The ground-state spin of Fe₈ as a sulfide-bridged doubly bridged double cubane

All 8 sites are Fe²⁺ (s = 2). H = Σ J Sᵢ·Sⱼ over 14 bonds (model values, cm⁻¹):
J = 100 on 1–3, 1–4, 2–3, 2–4, 3–6, 4–5, 5–7, 5–8, 6–7, 6–8
J = 50 on 1–2, 3–4, 5–6, 7–8
Without diagonalizing, which total spin from 0 to 16 has the least energy E(S)? M is the total Sᶻ.

Bounds are rounded outwards (lower ones down, upper ones up). Differences and the percentage come from the printed bounds.

Lieb–Mattis fails on the loop 1–2–3–1, with its 3 antiferromagnetic bonds. A best collinear state turns 3, 4, 7, 8 down and frustrates 1–2, 3–4, 5–6, 7–8, for an energy −4800 + 2×800 = −3200 and |M| = 0.

S(A) sums the spins on the sites A, and a ⊗ b → c gives the sizes of two spins and of their sum. In a coupled state Sᵢ acts as gᵢS(A) (projection theorem), with g = 1 at first. Joining A to B adds the energy K times the product S(A)·S(B), where K = Σ J gᵢgⱼ over the bonds between them:
  Align S(1,2,6) to 6: g = 1/3, inner bonds 50×4 = 200.
  Align S(4,7,8) to 6: g = 1/3, inner bonds 50×4 = 200.
  S(4,7,8) with S₅, 6 ⊗ 2 → 4: product (20 − 42 − 6)/2 = −14, K = 3×100×(1/3) = 100, energy −1400; g scales by (42 − 14)/20 = 7/5 and −2/5.
  S(1,2,6) with S(4,5,7,8), 6 ⊗ 4 → 2: product (6 − 42 − 20)/2 = −28, K = 4×100×(1/3)×(7/15) + 50×(−2/5)×(1/3) = 500/9, energy −14000/9; g scales by (42 − 28)/6 = 7/3 and −4/3.
  S(1,2,4…8) with S₃, 2 ⊗ 2 → 0: product (0 − 6 − 6)/2 = −6, K = 3×100×(7/9) + 50×(−28/45) = 1820/9, energy −3640/3.
So min E ≤ 2×200 − 1400 − 14000/9 − 3640/3 = −33920/9, with S = 0. A matrix-product state certifies E(0) ≤ −3860.4. Any sector with a lower bound above that is out.

Split H − 100M into solvable pieces, whose minima add up to a lower bound. M′ is a piece's own M:
  50 S₃·S(1,2,6) is least at 2 ⊗ 6 → 4: 50×(−14) = −700; likewise S₄·S(1,2,5), S₅·S(4,7,8) and S₆·S(3,7,8)
  25 S(1,2,3,4)² − 100M′ is least at spin 1: 25×2 − 100×1 = −50; likewise S(5,6,7,8)²
Bonds in several pieces get their full J: 2×50 = 100 on 1–3, 3–6 (and bonds equivalent by symmetry). The pieces' fields total 100 on every site. Subtract the squares' s(s+1) terms, 1200. The sum is −4×700 − 2×50 − 1200 = −4100, so at M = S, E(S) ≥ −4100 + 100S. That reaches −3860.4 at S ≈ 2.40, and excludes S ≥ 3.

A moment bound minimizes ⟨H⟩ requiring only ⟨O†O⟩ ≥ 0 for spin polynomials O of a given degree (at degree 3, scalars and vectors on connected sites), and that S² acts as S(S+1) in the moments used. Optimality adds two facts about a sector's lowest state: ⟨[H, Sᵢ·Sⱼ×Sₖ]⟩ = 0, and ⟨[O, [H, O]]⟩ ≥ 0 for O = Σ c Sᵢ·Sⱼ. Certified bounds on E(S) (costs are for S = 0), with a dash where one wasn't run:
S | multiplets | degree 1 (7 moments, <0.1 s) ≥ | degree 2 (67, <0.1 s) ≥ | + optimality (67, 0.1 s) ≥ | + degree 3 (278, 0.9 s) ≥ | trial ≤
0 | 1085 | −4800.1 | −3866.5 | −3864.5 | −3860.6 | −3860.4
1 | 3080 | −4749.8 | −3820.7 | −3818.5 | −3811.6 | −3810.9
2 | 4600 | −4647.8 | −3724.5 | – | – | –
The spins not listed are already excluded.

Degree 1 removes none; degree 2 removes S = 1 and 2. E(0) is enclosed to 0.2 cm⁻¹ (0.0052% of 3860.4). So the ground state has S = 0, as the collinear state suggests. The lowest level of another spin lies between −3811.6 + 3860.4 = 48.8 and −3810.9 + 3860.6 = 49.7 cm⁻¹ higher.

Uncertified, symmetrized ⟨Sᵢ·Sⱼ⟩ at S = 0 in the last relaxation (trial state in brackets), for one bond of each symmetry class: 4.00 (4.00) on 1–2, −4.71 (−4.71) on 1–3, 3.77 (3.77) on 3–4, −4.34 (−4.34) on 3–6.